A sum of squares for eight Majorana fermions with six couplings

The γᵢ are Hermitian, with γᵢγⱼ + γⱼγᵢ = 2δᵢⱼ, and act on 16 states, of both fermion parities. A string is a Hermitian product such as iγ₁γ₂, and squares to 1. Enclose the lowest eigenvalue E₀ of
  (a) H = γ₁γ₂γ₄γ₇ + 3γ₁γ₂γ₇γ₈ − 2γ₁γ₃γ₄γ₅ − γ₁γ₄γ₅γ₈ + 3γ₁γ₅γ₆γ₈ − γ₄γ₅γ₇γ₈
  (b) H = −2γ₁γ₂γ₄γ₇ + 2γ₁γ₂γ₇γ₈ + 2γ₁γ₃γ₄γ₅ + γ₁γ₄γ₅γ₈ + 2γ₁γ₅γ₆γ₈ + 2γ₄γ₅γ₇γ₈
  (c) H = γ₁γ₂γ₄γ₇ − γ₁γ₂γ₇γ₈ − γ₁γ₃γ₄γ₅ + γ₁γ₄γ₅γ₈ − γ₁γ₅γ₆γ₈ + γ₄γ₅γ₇γ₈

Bounds are rounded outwards (lower ones down, upper ones up). Unless stated otherwise, percentages come from the rounded numbers as printed.

(a) Giving each term its own lowest eigenvalue, E₀ ≥ −11. The aim is to write the energy as a constant plus squares A†A, whose means cannot be negative. Take
  A₁ = 3γ₁γ₂γ₇γ₈ + γ₄γ₈ + γ₂γ₄γ₅γ₇ − 3γ₂γ₅γ₆γ₇
    A₁†A₁ = 20 + 6γ₁γ₂γ₄γ₇ − 6γ₁γ₄γ₅γ₈ + 18γ₁γ₅γ₆γ₈ + 2γ₂γ₅γ₇γ₈
  A₂ = 10γ₁ + γ₅ − 6γ₃γ₄γ₅ + 9γ₂γ₇γ₈
    A₂†A₂ = 218 − 120γ₁γ₃γ₄γ₅ + 180γ₁γ₂γ₇γ₈ − 18γ₂γ₅γ₇γ₈
Let W = 10A₁†A₁ + A₂†A₂, and compare it with the energy term by term:
operator | coefficient in W | in 60H
γ₁γ₂γ₄γ₇ | 10·6 = 60 | 60
γ₁γ₂γ₇γ₈ | 180 | 180
γ₁γ₃γ₄γ₅ | −120 | −120
γ₁γ₄γ₅γ₈ | 10·(−6) = −60 | −60
γ₁γ₅γ₆γ₈ | 10·18 = 180 | 180
γ₄γ₅γ₇γ₈ | 0 | −60
γ₂γ₅γ₇γ₈ | 10·2 − 18 = 2 | 0
1 | 10·20 + 218 = 418 | 0
So 60H = W − 418 − 60γ₄γ₅γ₇γ₈ − 2γ₂γ₅γ₇γ₈. As ⟨W⟩ ≥ 0 and no string's mean exceeds 1 in size, E₀ ≥ (−418 − 60 − 2)/60 = −8.

For an upper bound, start from the uniform mixture with γ₁γ₅γ₆γ₈ = γ₁γ₂γ₇γ₈ = −1, γ₄γ₅γ₇γ₈ = 1. With c = cos θ and s = sin θ, U = exp(iθG/2) has U†PU = cP + i·sPG if P anticommutes with G. Apply U in turn for
  G = iγ₂γ₃γ₄γ₅γ₇γ₈, c₁ = 4/5, s₁ = 3/5
  G = iγ₁γ₇, c₂ = 40/41, s₂ = −9/41
  G = iγ₂γ₄γ₅γ₆γ₇γ₈, c₃ = 40/41, s₃ = 9/41
Only products of the fixed strings have nonzero means in the starting state, so ⟨γ₁γ₂γ₄γ₇⟩ = −c₂s₃ = −360/1681, ⟨γ₁γ₂γ₇γ₈⟩ = −c₁c₃ = −32/41, ⟨γ₁γ₃γ₄γ₅⟩ = s₁c₂ = 24/41, ⟨γ₁γ₄γ₅γ₈⟩ = −s₂c₃ = 360/1681, ⟨γ₁γ₅γ₆γ₈⟩ = −c₂c₃ = −1600/1681, ⟨γ₄γ₅γ₇γ₈⟩ = c₂ = 40/41. This gives ⟨H⟩ = −360/1681 + 3·(−32/41) − 2·(24/41) − 360/1681 + 3·(−1600/1681) − 40/41 ≤ −7.7715.

Hence −8 ≤ E₀ ≤ −7.7715, a gap of 2.9% of the trial energy's depth below the spectrum's mean (at 0). Numerically (uncertified) E₀ ≈ −7.8157, so the lower bound has 81% of the slack. Of the unrounded lower bound's slack in the ground state, in shares rounded to add up, the squares in turn hold 43%, 27%, and the leftover terms 30%.

(b) Term by term, E₀ ≥ −11. Take
  A₁ = 8γ₁γ₂γ₄γ₇ + γ₁γ₄γ₅γ₈ − 5γ₄γ₈ − 6γ₂γ₃γ₅γ₇ + γ₂γ₅γ₆γ₇
    A₁†A₁ = 127 − 16γ₂γ₅γ₇γ₈ + 80γ₁γ₂γ₇γ₈ + 96γ₁γ₃γ₄γ₅ + 16γ₁γ₄γ₅γ₆
  A₂ = 4γ₁γ₂γ₄γ₇ + 4γ₁γ₂γ₅γ₈ − γ₂γ₅γ₇γ₈
    A₂² = 33 + 32γ₄γ₅γ₇γ₈ + 8γ₁γ₄γ₅γ₈
  A₃ = 6γ₁ − 4γ₂γ₄γ₇ + γ₁γ₄γ₈ + γ₄γ₅γ₈ + 4γ₅γ₆γ₈
    A₃†A₃ = 70 − 48γ₁γ₂γ₄γ₇ + 12γ₁γ₄γ₅γ₈ + 48γ₁γ₅γ₆γ₈ + 8γ₁γ₂γ₇γ₈ + 8γ₂γ₅γ₇γ₈ − 8γ₁γ₄γ₅γ₆
Let W = A₁†A₁ + 3A₂² + 2A₃†A₃:
operator | in W | in 48H
γ₁γ₂γ₄γ₇ | 2·(−48) = −96 | −96
γ₁γ₂γ₇γ₈ | 80 + 2·8 = 96 | 96
γ₁γ₃γ₄γ₅ | 96 | 96
γ₁γ₄γ₅γ₈ | 3·8 + 2·12 = 48 | 48
γ₁γ₅γ₆γ₈ | 2·48 = 96 | 96
γ₄γ₅γ₇γ₈ | 3·32 = 96 | 96
γ₂γ₅γ₇γ₈ | −16 + 2·8 = 0 | 0
γ₁γ₄γ₅γ₆ | 16 + 2·(−8) = 0 | 0
1 | 127 + 3·33 + 2·70 = 366 | 0
So 48H = W − 366. As ⟨W⟩ ≥ 0, E₀ ≥ −61/8 = −7.625.

For an upper bound, start from the uniform mixture with γ₁γ₃γ₄γ₅ = γ₄γ₅γ₇γ₈ = −1, γ₁γ₂γ₄γ₇ = 1. Apply U in turn for
  G = iγ₂γ₄γ₅γ₆γ₇γ₈, c₁ = 21/29, s₁ = 20/29
  G = iγ₂γ₃γ₄γ₅γ₇γ₈, c₂ = 15/17, s₂ = 8/17
  G = iγ₁γ₇, c₃ = 40/41, s₃ = −9/41
Then ⟨γ₁γ₂γ₄γ₇⟩ = c₁c₂ = 315/493, ⟨γ₁γ₂γ₇γ₈⟩ = −s₂ = −8/17, ⟨γ₁γ₃γ₄γ₅⟩ = −c₂c₃ = −600/697, ⟨γ₁γ₄γ₅γ₈⟩ = s₃ = −9/41, ⟨γ₁γ₅γ₆γ₈⟩ = −s₁c₃ = −800/1189, ⟨γ₄γ₅γ₇γ₈⟩ = −c₃ = −40/41. This gives ⟨H⟩ = −2·(315/493) + 2·(−8/17) + 2·(−600/697) − 9/41 + 2·(−800/1189) + 2·(−40/41) ≤ −7.4571.

Hence −7.625 ≤ E₀ ≤ −7.4571, a gap of 2.3% of the trial energy's depth below the spectrum's mean (at 0). Numerically E₀ ≈ −7.5686, so the upper bound has 66% of the slack. The squares hold 35%, 9%, 56%.

(c) Term by term, E₀ ≥ −6. Take
  A₁ = 2γ₁γ₂γ₇γ₈ − 10γ₁γ₅γ₆γ₈ − 3γ₄γ₆ − 4γ₂γ₅γ₆γ₇ − 6γ₃γ₄γ₆γ₈ − γ₂γ₅γ₇γ₈ − 3γ₂γ₄γ₅γ₆γ₇γ₈
    A₁†A₁ = 175 + 40γ₂γ₅γ₆γ₇ + 16γ₁γ₅γ₆γ₈ + 12γ₁γ₄γ₅γ₆ + 60γ₁γ₄γ₅γ₈ − 80γ₁γ₂γ₇γ₈ − 120γ₁γ₃γ₄γ₅ + 20γ₁γ₂γ₆γ₇ + 60γ₁γ₂γ₄γ₇ + 24γ₂γ₄γ₅γ₇ − 18γ₂γ₅γ₇γ₈ + 36γ₂γ₃γ₅γ₇
  A₂ = 2γ₁γ₃γ₄γ₅ + γ₃γ₈ − 2γ₁γ₃γ₇γ₈
    A₂†A₂ = 9 + 4γ₁γ₄γ₅γ₈ + 8γ₄γ₅γ₇γ₈
  A₃ = 5γ₁γ₂γ₄γ₇ + 7γ₁γ₂γ₇γ₈ − 2γ₄γ₆ + 4γ₄γ₈ + 6γ₂γ₅γ₆γ₇ − 3γ₃γ₄γ₆γ₈ + 5γ₂γ₄γ₅γ₆γ₇γ₈
    A₃†A₃ = 164 − 20γ₁γ₂γ₆γ₇ − 40γ₁γ₂γ₇γ₈ − 10γ₁γ₄γ₅γ₆ − 134γ₁γ₅γ₆γ₈ + 56γ₁γ₂γ₄γ₇ − 24γ₂γ₄γ₅γ₇ + 20γ₂γ₅γ₇γ₈ − 40γ₂γ₅γ₆γ₇ − 30γ₂γ₃γ₅γ₇
Let W = A₁†A₁ + 15A₂†A₂ + A₃†A₃:
operator | in W | in 120H
γ₁γ₂γ₄γ₇ | 60 + 56 = 116 | 120
γ₁γ₂γ₇γ₈ | −80 − 40 = −120 | −120
γ₁γ₃γ₄γ₅ | −120 | −120
γ₁γ₄γ₅γ₈ | 60 + 15·4 = 120 | 120
γ₁γ₅γ₆γ₈ | 16 − 134 = −118 | −120
γ₄γ₅γ₇γ₈ | 15·8 = 120 | 120
γ₂γ₅γ₆γ₇ | 40 − 40 = 0 | 0
γ₁γ₄γ₅γ₆ | 12 − 10 = 2 | 0
γ₁γ₂γ₆γ₇ | 20 − 20 = 0 | 0
γ₂γ₄γ₅γ₇ | 24 − 24 = 0 | 0
γ₂γ₅γ₇γ₈ | −18 + 20 = 2 | 0
γ₂γ₃γ₅γ₇ | 36 − 30 = 6 | 0
1 | 175 + 15·9 + 164 = 474 | 0
So 120H = W − 474 + 4γ₁γ₂γ₄γ₇ − 2γ₁γ₅γ₆γ₈ − 2γ₁γ₄γ₅γ₆ − 2γ₂γ₅γ₇γ₈ − 6γ₂γ₃γ₅γ₇. Thus E₀ ≥ (−474 − 4 − 2 − 2 − 2 − 6)/120 = −49/12 ≥ −4.0834.

For an upper bound, start from the uniform mixture with γ₁γ₃γ₄γ₅ = 1, γ₁γ₂γ₄γ₇ = γ₄γ₅γ₇γ₈ = −1. Apply U in turn for
  G = iγ₂γ₄γ₅γ₆γ₇γ₈, c₁ = 21/29, s₁ = 20/29
  G = iγ₂γ₃γ₄γ₅γ₇γ₈, c₂ = 15/17, s₂ = 8/17
  G = iγ₁γ₇, c₃ = 12/13, s₃ = −5/13
Then ⟨γ₁γ₂γ₄γ₇⟩ = −c₁c₂ = −315/493, ⟨γ₁γ₂γ₇γ₈⟩ = s₂ = 8/17, ⟨γ₁γ₃γ₄γ₅⟩ = c₂c₃ = 180/221, ⟨γ₁γ₄γ₅γ₈⟩ = s₃ = −5/13, ⟨γ₁γ₅γ₆γ₈⟩ = s₁c₃ = 240/377, ⟨γ₄γ₅γ₇γ₈⟩ = −c₃ = −12/13. This gives ⟨H⟩ = −315/493 − 8/17 − 180/221 − 5/13 − 240/377 − 12/13 ≤ −3.8683.

Hence −4.0834 ≤ E₀ ≤ −3.8683, a gap of 5.6% of the trial energy's depth below the spectrum's mean (at 0). Numerically E₀ ≈ −3.9349, so the lower bound has 69% of the slack. The squares hold 20%, 10%, 19%, and the leftover terms 51%.